The π population of C8 in tetrathiafulvalene from density matrices under an energy cap

Tetrathiafulvalene, C₆H₄S₄, has the SMILES C1=CSC(=C2SC=CS2)S1, whose order numbers its heavy atoms. It is held planar, with these (y, z) in Å and their images under y → −y and z → −z: C1 (0.67, −3.15), S3 (−1.46, −1.62), C4 (0, −0.67). Hydrogens lie on the outer bisectors, with C–H = 1.09 Å. Ĥ is the Coulomb Hamiltonian of 10 of its 14 valence π electrons (94 electrons in all are frozen) in 8 orbitals: π₃² π₄² π₅² π₆² π₇² of Hartree–Fock (RHF) in 6-31G, and the 3 virtual π combinations closest to the STO-3G space. Its rounded integrals define a finite-basis problem, not the continuum one. Energies are in mEh, with totals counted from E(RHF) = −1819.230 Eh. The Fock levels are π₃ −438 (17% each on C4 and C5), π₄ −418, π₅ −401, π₆ −338, π₇ −245, π₈ 240 (42% each on C4 and C5), π₉ 243 and π₁₀ 244. Percentages are uncertified weights of orbitals on atoms and, below, of vectors in excitations i → a of the RHF determinant (only the largest are listed).

ψ is the lowest of 312 ¹Ag states (in D₂h), and A is the π population of C8, the number of electrons in its atomic orbital, averaged over its D₂h images. Operators are projected on these states. Atomic orbitals are the valence STO-3G functions, projected on all valence π orbitals, inactive ones included, and Löwdin-orthogonalized. Enclose ⟨A⟩ in ψ by semidefinite programs over the 316 elements of the one- and two-electron density matrices, given the electron number N, the spin S and an upper bound U on the energy. Bounds are rounded outwards. Widths are taken from the printed bounds; other table entries, intermediate steps and diagnostics use unrounded values.

The one-electron matrix of A has the rounded eigenvalues 0 (×4), 0.127, 0.206, 0.25 (×2), and the frozen electrons add 0.334. Filling the unrounded ones from either end with 5 pairs gives A₋ = 0.58 ≤ A ≤ A₊ = 2. Shell by shell, RHF gives 0.3335 (frozen electrons) + 2×0.1638 (π₃) + 2×0.0178 (π₄) + 2×0.0203 (π₅) + 2×0.1258 (π₆) + 2×0.0424 (π₇) ≈ 1.074. Every state has ⟨O†O⟩ ≥ 0 for O ~ aa (D), a†a† (Q) and a†a (G), and ⟨O†O + OO†⟩ ≥ 0 for aaa (T1) and a†aa (T2). For O ~ a†a that keep its spin and spatial symmetry, the eigenstate ψ also obeys 4 Brillouin equations ⟨[Ĥ, O]⟩ = 0 (B) and, being the lowest, stability, ⟨[O†, [Ĥ, O]]⟩ ≥ 0 (St). So ⟨A⟩ lies between the extremes of A over all density matrices that pass these tests and have ⟨Ĥ⟩ ≤ U; no gap is needed. With U = −46.31, from full CI, verified dual solutions give these intervals, whose widths are in units of 0.00821, the distance from RHF's 1.07356 to the uncertified true 1.08177:
conditions | largest block | seconds | energy ≥ | ⟨A⟩ | width
D and occupations ≤ 2 | 12 | 0.17 | −2724 | [0.58, A₊] | 170
DQ | 12 | 0.25 | −181 | [1.02, 1.37] | 43
DQG | 16 | 0.42 | −50.1 | [1.059, 1.110] | 6.2
DQG + B | 16 | 0.49 | −50.1 | [1.076, 1.093] | 2.1
DQG + T1 + T2 | 128 | 8.2 | −46.378 | [1.0785, 1.0852] | 0.82
DQG + T1 + T2 + B | 128 | 8.0 | −46.378 | [1.0808, 1.0828] | 0.24

B removes 67% of the DQG width. It cannot raise the energy bound, since the relaxed set is closed under orbital rotations. T1 and T2 take the distance from that bound to U from 3.79 to 0.068, for which a square-root law predicts a width of 0.051×√(0.068/3.79) ≈ 0.0068; it is 0.0067. Keeping occupations between 0 and 2, DQG + B gives [1.073, 1.099] without D, [1.072, 1.117] without Q and [1.06, 1.35] without G.

On states of this N and S, with the squares O†O sorted by O's spin, the DQG certificates read, with rounded multipliers, A − 1.059 ⪰ 0.00291(U − Ĥ) + squares, whose mean in ψ includes 37% from singlet G, 26% from triplet G and 15% from singlet Q; and 1.110 − A ⪰ 0.00367(U − Ĥ) + squares, whose mean in ψ includes 41% from singlet G, 26% from singlet Q and 15% from triplet G. DQG's extreme one-electron density matrices (uncertified) differ most in:
element | of A | at the minimum | in ψ | at the maximum
π₅–π₁₀ | 0.068 | −0.073 | 0.011 | 0.105
π₄–π₉ | 0.064 | −0.071 | 0.010 | 0.091
π₆–π₈ | 0.013 | −0.027 | −0.001 | −0.008
π₁₀ | 0.23 | 0.043 | 0.042 | 0.058
The minimum has |⟨[Ĥ, O]⟩| = 81 for the rotation of π₅ into π₁₀, and a violated doublet T2 condition, led by a†(π₃) a(π₇) a(π₈). The maximum has |⟨[Ĥ, O]⟩| = 84 for the rotation of π₅ into π₁₀, and a violated doublet T2 condition, led by a†(π₉) a(π₁₀) a(π₃).

Looser caps give these intervals, beside the extremes over genuine states under the same cap:
cap U | all ¹Ag states (uncertified) | DQG | DQG + B | DQG + B + St
none | – | [0.58, A₊] | [0.75, 1.96] | [0.88, 1.69]
0 (RHF) | [1.01, 1.18] | [1.01, 1.20] | [1.057, 1.135] | [1.057, 1.135]
−44.4 (CISD) | [1.065, 1.100] | [1.055, 1.116] | [1.075, 1.095] | [1.075, 1.095]
−46.31 (full CI) | [1.0809, 1.0826] | [1.059, 1.110] | [1.076, 1.093] | [1.076, 1.093]

Under the RHF and CISD caps, DQG + B gives a narrower interval than perfect knowledge of which density matrices belong to states would. With no cap, B and St leave 57% of DQG's interval, and B alone 85%. The RHF value, 1.07356, is first excluded by DQG + B, and DQG + T1 + T2 + B proves that correlation in this space raises ⟨A⟩ by 0.0072 to 0.0093.